Classical Heisenberg spins on the ABC-stacked triangular lattice, with J₁, J₂, J₃, J₄ and J₅

The infinite ABC-stacked triangular lattice consists of the integer points (x, y, z) with x − y ≡ z mod 3, with metric R² = x² + xy + y² + 4z². Each site has a classical unit vector S in three dimensions, and H = Σ J Sᵢ·Sⱼ, counting each pair once, with couplings labelled by symmetry class.

class | R² | example | pairs per site
1 | 3 | (0,0,0) to (1,1,0) | 3
2 | 5 | (0,0,0) to (1,0,1) | 3
3 | 8 | (0,0,0) to (0,2,1) | 3
4 | 9 | (0,0,0) to (3,0,0) | 3
5 | 11 | (0,0,0) to (2,1,1) | 6

Bound the ground-state energy per site, E₀, for (J₁, J₂, J₃, J₄, J₅) = (12, 10, 5, −4, −7), (−6, −1, −4, 3, 2), (−10, −2, 4, −1, −2) and (20, −5, 4, −3, 3).

Decimal bounds are rounded outwards (lower ones down, upper ones up). The field that saturates the spins is rounded up, and gaps come from the printed bounds.

The Luttinger–Tisza method relaxes |S| = 1 on every site to ⟨|S|²⟩ = 1 on average. The energy is then a quadratic form in Fourier modes, so E₀ ≥ min λ(k), where λ is Λ = ½ Σ J e^(ik·r), summed over the separations r. Here k·r = ux + vy + wz.
Λ = J₁(cos(2u−v) + cos(u+v) + cos(u−2v)) + J₂(cos(u+w) + cos(u−v−w) + cos(v−w)) + J₃(cos(2u−w) + cos(2u−2v+w) + cos(2v+w)) + J₄(cos 3u + cos(3u−3v) + cos 3v) + J₅(cos(3u−v+w) + cos(3u−2v−w) + cos(2u+v+w) + cos(2u−3v−w) + cos(u+2v−w) + cos(u−3v+w))

Symmetric points of the zone give:
k₁ = (0°, 0°, 0°): 3J₁ + 3J₂ + 3J₃ + 3J₄ + 6J₅
k₂ = (0°, 0°, 180°): 3J₁ − 3J₂ − 3J₃ + 3J₄ − 6J₅
k₃ = (−60°, 60°, 60°): J₂ + 2J₅ − J₁ − 3J₃ − J₄
k₄ = (60°, −60°, 120°): 3J₃ − J₁ − J₂ − J₄ − 2J₅

For (12, 10, 5, −4, −7), in terms of each class's mean C = ⟨Sᵢ·Sⱼ⟩, the energy per site is E = 36C₁ + 30C₂ + 15C₃ − 12C₄ − 42C₅ ≥ −135. A squared sum of the spins a, b, c, … of a cluster is never negative, and averaging it over the cluster's symmetry images constrains these means. Brackets give the classes of its pairs. Elaborate squares can do better than simple ones, but are listed only where they match the best bound from λ.
On the triangle a (0,0,0), b (−1,2,0), c (2,1,1) [ab in class 1; ac, bc in 5], L₁ = ⟨|a + b − c|²⟩ = 3 + 2C₁ − 4C₅ ≥ 0.
On the tetrahedron a (0,0,0), b (0,3,0), c (1,0,1), d (−1,1,1) [cd in 1; ac, ad in 2; ab in 4; bc, bd in 5], ⟨|a − b + c + d|²⟩ = 4 + 2C₁ + 4C₂ − 2C₄ − 4C₅, so L₂ = 2 + C₁ + 2C₂ − C₄ − 2C₅ ≥ 0.
On the octahedron a (0,0,0), b (1,1,0), c (−1,2,0), d (1,0,1), e (−1,1,1), f (0,2,1) [ab, ac, bc, de, df, ef in 1; ad, ae, bd, bf, ce, cf in 2; af, be, cd in 3], ⟨|a + b + c + d + e + f|²⟩ = 6 + 12C₁ + 12C₂ + 6C₃, so L₃ = 1 + 2C₁ + 2C₂ + C₃ ≥ 0.
On the tetrahedron a (0,0,0), b (1,1,0), c (−1,2,0), d (0,−1,1) [ab, ac, bc in 1; ad in 2; bd, cd in 5], ⟨|a + b + c − d|²⟩ = 4 + 6C₁ − 2C₂ − 4C₅, so L₄ = 2 + 3C₁ − C₂ − 2C₅ ≥ 0.
On a (0,0,0), b (−1,2,0), c (0,3,0), d (1,0,1), e (−1,1,1), f (2,1,1) [ab, bc, de, df in 1; ad, ae, be in 2; bd, cf in 3; ac, ef in 4; af, bf, cd, ce in 5], ⟨|a + b − c + d + e − f|²⟩ = 6 + 6C₂ + 4C₃ − 4C₄ − 8C₅, so L₅ = 3 + 3C₂ + 2C₃ − 2C₄ − 4C₅ ≥ 0. So E + 1371/32 = (75/32)L₁ + (33/8)L₂ + (57/8)L₃ + (69/16)L₄ + (63/16)L₅ ≥ 0.
In floating point, λ = 27, 21, −27, 11 at the symmetric points. A numerical search suggests the line k = (q, 0, 180°). Along it, with t = cos q, λ = 24t³ + 32t² − 35, which is least at t = 0. The least found is −35, at k = (90°, 0°, 180°). A grid of N steps along each reciprocal period misses at most B(2π/N)²/8, where B sums bounds on Λ's second derivatives in those phases. With B = 373, the grids N = 8, 64, 8192 (refined only where needed, in interval arithmetic) each have the least λ = −35, and so prove E₀ ≥ −63.8, −35.45, −35.0001, in 0.3 s.
Coplanar spins at azimuth k·r on the site at r, with k = (90°, 0°, 180°), all at polar angle 90° (as whenever none is given), have C = (−1/3, −1/3, 1/3, 1/3, 1/3) and E = −35. So −35.0001 ≤ E₀ ≤ −35. Relative to the size of the upper bound, the gaps were 286% (bonds), 22% (squares) and 0.00029% (Luttinger–Tisza, all from the grid and rounding). The lower bound used only ⟨|S|²⟩ = 1, so it holds for every mode. The uniform mode has eigenvalue 27, so at magnetization M, E ≥ −35.0001 + 62.0001M², and a field h ≥ 124.01, which adds −hM, saturates the spins.

For (−6, −1, −4, 3, 2), E = −18C₁ − 3C₂ − 12C₃ + 9C₄ + 12C₅ ≥ −54.
On the rectangle a (2,−1,0), b (0,0,0), c (2,1,1), d (0,2,1) [ab, cd in 1; ac, bd in 3; ad, bc in 5], ⟨|b + c − a − d|²⟩ = 4 − 4C₁ − 4C₃ + 4C₅, so L₆ = 1 − C₁ − C₃ + C₅ ≥ 0.
On the centred triangle a (0,0,0), b (3,0,0), c (1,1,0), d (0,3,0) [ac, bc, cd in 1; ab, ad, bd in 4], ⟨|a + b − c + d|²⟩ = 4 − 6C₁ + 6C₄, so L₇ = 2 − 3C₁ + 3C₄ ≥ 0.
On a (0,0,0), b (−1,2,0), c (1,0,1), d (2,1,1), e (0,2,1) [ab, cd, ce, de in 1; ac, be in 2; ae, bc in 3; ad, bd in 5], L₈ = ⟨|a + b − c + d − e|²⟩ = 5 − 4C₂ − 4C₃ + 4C₅ ≥ 0. So E + 75/4 = 9L₆ + 3L₇ + (3/4)L₈ ≥ 0.
Here λ = −12, −6, 18, −12 at the symmetric points. The least found is −18.2204, at k = (29.8°, −29.8°, 46.9°). With B = 153, the grids N = 8, 64, 8192 have the least λ = −18, −18.2172, −18.22038, and so prove E₀ ≥ −29.8, −18.41, −18.2204, in 0.2 s.
Coplanar spins with k = (29.8°, −29.8°, 46.9°) have C = (0.340315, 0.478545, 0.326784, −0.326279, −0.316762) and E ≤ −18.2203. So −18.2204 ≤ E₀ ≤ −18.2203. The gaps were 196% (bonds), 2.9% (squares) and 0.00055% (Luttinger–Tisza, all from the grid and rounding).

For (−10, −2, 4, −1, −2), E = −30C₁ − 6C₂ + 12C₃ − 3C₄ − 12C₅ ≥ −63.
On (0,0,0), (2,1,1), (0,2,1) [bc in 1; ac in 3; ab in 5], ⟨|2b − a − c|²⟩ = 6 − 4C₁ + 2C₃ − 4C₅, so L₉ = 3 − 2C₁ + C₃ − 2C₅ ≥ 0.
On the rectangle a (0,0,0), b (1,1,0), c (−1,1,1), d (0,2,1) [ab, cd in 1; ac, bd in 2; ad, bc in 3], ⟨|a − b − c + d|²⟩ = 4 − 4C₁ − 4C₂ + 4C₃, so L₁₀ = 1 − C₁ − C₂ + C₃ ≥ 0. So E + 39 = 6L₉ + 6L₁₀ + 12(1 − C₁) + 3(1 − C₄) ≥ 0.
Here λ = −39, −27, −7, 29 at the symmetric points. The least found is −39, at k₁.
Collinear spins with k = (0°, 0°, 0°) have C = (1, 1, 1, 1, 1) and E = −39. So E₀ = −39. The gaps were 62% (bonds) and 0 (squares).

For (20, −5, 4, −3, 3), E = 60C₁ − 15C₂ + 12C₃ − 9C₄ + 18C₅ ≥ −114.
On (2,−1,0), (0,0,0), (1,1,0) [all pairs in class 1], ⟨|a + b + c|²⟩ = 3 + 6C₁, so L₁₁ = 1 + 2C₁ ≥ 0.
On the sites of L₂, ⟨|b + c + d − a|²⟩ = 4 + 2C₁ − 4C₂ − 2C₄ + 4C₅, so L₁₂ = 2 + C₁ − 2C₂ − C₄ + 2C₅ ≥ 0.
On the sites of L₆, ⟨|a + b + c + d|²⟩ = 4 + 4C₁ + 4C₃ + 4C₅, so L₁₃ = 1 + C₁ + C₃ + C₅ ≥ 0.
On a (2,−1,0), b (0,0,0), c (3,0,0), d (1,1,0), e (1,0,1) [ab, ac, ad, bd, cd in 1; ae, be, de in 2; ce in 3; bc in 4], ⟨|a + 2b − c + d − e|²⟩ = 8 + 6C₁ − 8C₂ + 2C₃ − 4C₄, so L₁₄ = 4 + 3C₁ − 4C₂ + C₃ − 2C₄ ≥ 0. So E + 933/20 = (3/2)L₃ + (75/4)L₁₁ + (24/5)L₁₂ + (42/5)L₁₃ + (21/10)L₁₄ ≥ 0.
Here λ = 66, 36, −28, −6 at the symmetric points. A numerical search suggests the line k = (q, 0, 0). Along it, with t = cos q, λ = 68t² + 36t − 38, which is least at t = −9/34, where it is −727/17. The least found is −42.7647, at k = (105.3°, 0°, 0°). With B = 255, the grids N = 8, 64, 8192 have the least λ = −41.5980, −42.7202, −42.7647, and so prove E₀ ≥ −61.3, −43.03, −42.7648, in 0.2 s.
Coplanar spins with k = (105.3°, 0°, 0°) have C = (−0.462829, 0.157418, −0.240495, 0.812084, −0.135496) and E ≤ −42.7646. So −42.7648 ≤ E₀ ≤ −42.7646. The gaps were 167% (bonds), 9.1% (squares) and 0.00047% (Luttinger–Tisza, all from the grid and rounding).